Laser alignment of dibromodifluoromethane at 5 GW/cm²

Treat dibromodifluoromethane (SMILES FC(F)(Br)Br) as a rigid rotor with polarizabilities 11.35, 8.15 and 7.27 Å³ along its principal axes of inertia a, b and c (B3LYP/def2-SVPD), in a linearly polarized, nonresonant laser. With no angular momentum about the polarization, a state is a function of the polarization's direction n = (x, y, z) in that frame. In GHz, with L = −i n×∇ on the unit sphere, rounded rotational constants, a coupling of 0.3163 per Å³·GW/cm² and an isotropic shift dropped,

H = 3.21 L_x² + 1.1 L_y² + 0.957 L_z² − 6.45x² − 1.39y².

Ignoring nuclear spin, bound the ground level E, the distance δ to the lowest level that is odd under n → −n, and the alignment ⟨x²⟩. All claims are about this model, not about experiment.

Bounds, including derived ones, are rounded outwards (lower ones down, upper ones up). Percentages come from the printed numbers.

Write X = x², Y = y² and Z = z², so that X + Y + Z = 1. Since ‖(iL_x − w·yz)ψ‖² ≥ 0, L_x² ≥ w(Z − Y) − w²YZ for any real w, and cyclically for the other axes. The choices w = (−0.107, 1.708, −1.636) give

3.21 L_x² ≥ −0.34347(Z − Y) − 0.03675129YZ,
1.1 L_y² ≥ 1.8788(X − Z) − 3.2089904ZX,
0.957 L_z² ≥ −1.565652(Y − X) − 2.561406672XY,

so H ≥ U ≈ −3.0055X − 2.6122Y − 2.2223Z − 0.0368YZ − 3.209ZX − 2.5614XY. A quadratic on a triangle is lowest at a corner, or at a stationary point of an edge or of the inside. The corners give −3.0055, −2.6122 and −2.2223, and the stationary points −3.4640 at (0.622, 0, 0.378) and −3.4643 at (0.577, 0.423, 0). Hence E ≥ −3.465, where the potential alone gives −6.45.

The table shows what each square is worth, with the other w's optimized again. If the w's add to zero, U is the local energy of the exponential of a quadratic form, as in Barta's method. Slack is the distance to the best upper bound below, −3.150942891, relative to the zero-point energy 3.30.

choice | bound | slack
all three free | −3.465 | 9.5%
sum zero: (−0.096, 1.7, −1.604) | −3.466 | 9.5%
without 3.21 L_x² | −3.475 | 9.8%
without 1.1 L_y² | −4.17 | 31%
without 0.957 L_z² | −4.055 | 27%

Here the third free parameter gains almost nothing over Barta's form.

From above, a constant has energy −7.84/3, so E ≤ −2.613, too high by 16% of the zero-point energy. To converge, keep the spherical harmonics of one parity up to degree J (Ritz's upper bound), and among the rest replace the potential by −6.45. That lowers H and leaves only degree J + 2 coupled, while higher degrees lie above 0.957(J + 4)(J + 5) − 6.45.

J (even, odd) | E | odd level | δ | time
0, 1 | [−3.53, −2.61] | [−2.37, −2.09] | [0.2, 1.5] | 10 ms
2, 3 | [−3.153, −3.141] | [−2.2997, −2.2981] | [0.841, 0.855] | 10 ms
4, 5 | [−3.150945, −3.150919] | [−2.2995048, −2.2995029] | [0.851414, 0.851443] | 10 ms
6, 7 | [−3.150942908, −3.150942891] | [−2.2995046340, −2.2995046330] | [0.851438, 0.851439] | 20 ms

This passes the three squares at J = 2. Without the laser δ would be 2.057, so it is now 0.41 of that. E is concave in the coefficient 6.45 of −x², with slope −⟨x²⟩. It is at least −3.11967 at 6.39 and −3.18234 at 6.51, and at most −3.15094 midway. So (−3.11967 + 3.15094)/0.06 ≤ ⟨x²⟩ ≤ (−3.15094 + 3.18234)/0.06, and the a axis of dibromodifluoromethane has 0.5211 ≤ ⟨x²⟩ ≤ 0.5234. The last Ritz state has means (0.522, 0.244, 0.234) for (X, Y, Z), uncertified.

Gaps and ratios use the printed bounds unless stated. Intermediate decimals and uncertified values are each rounded from full precision.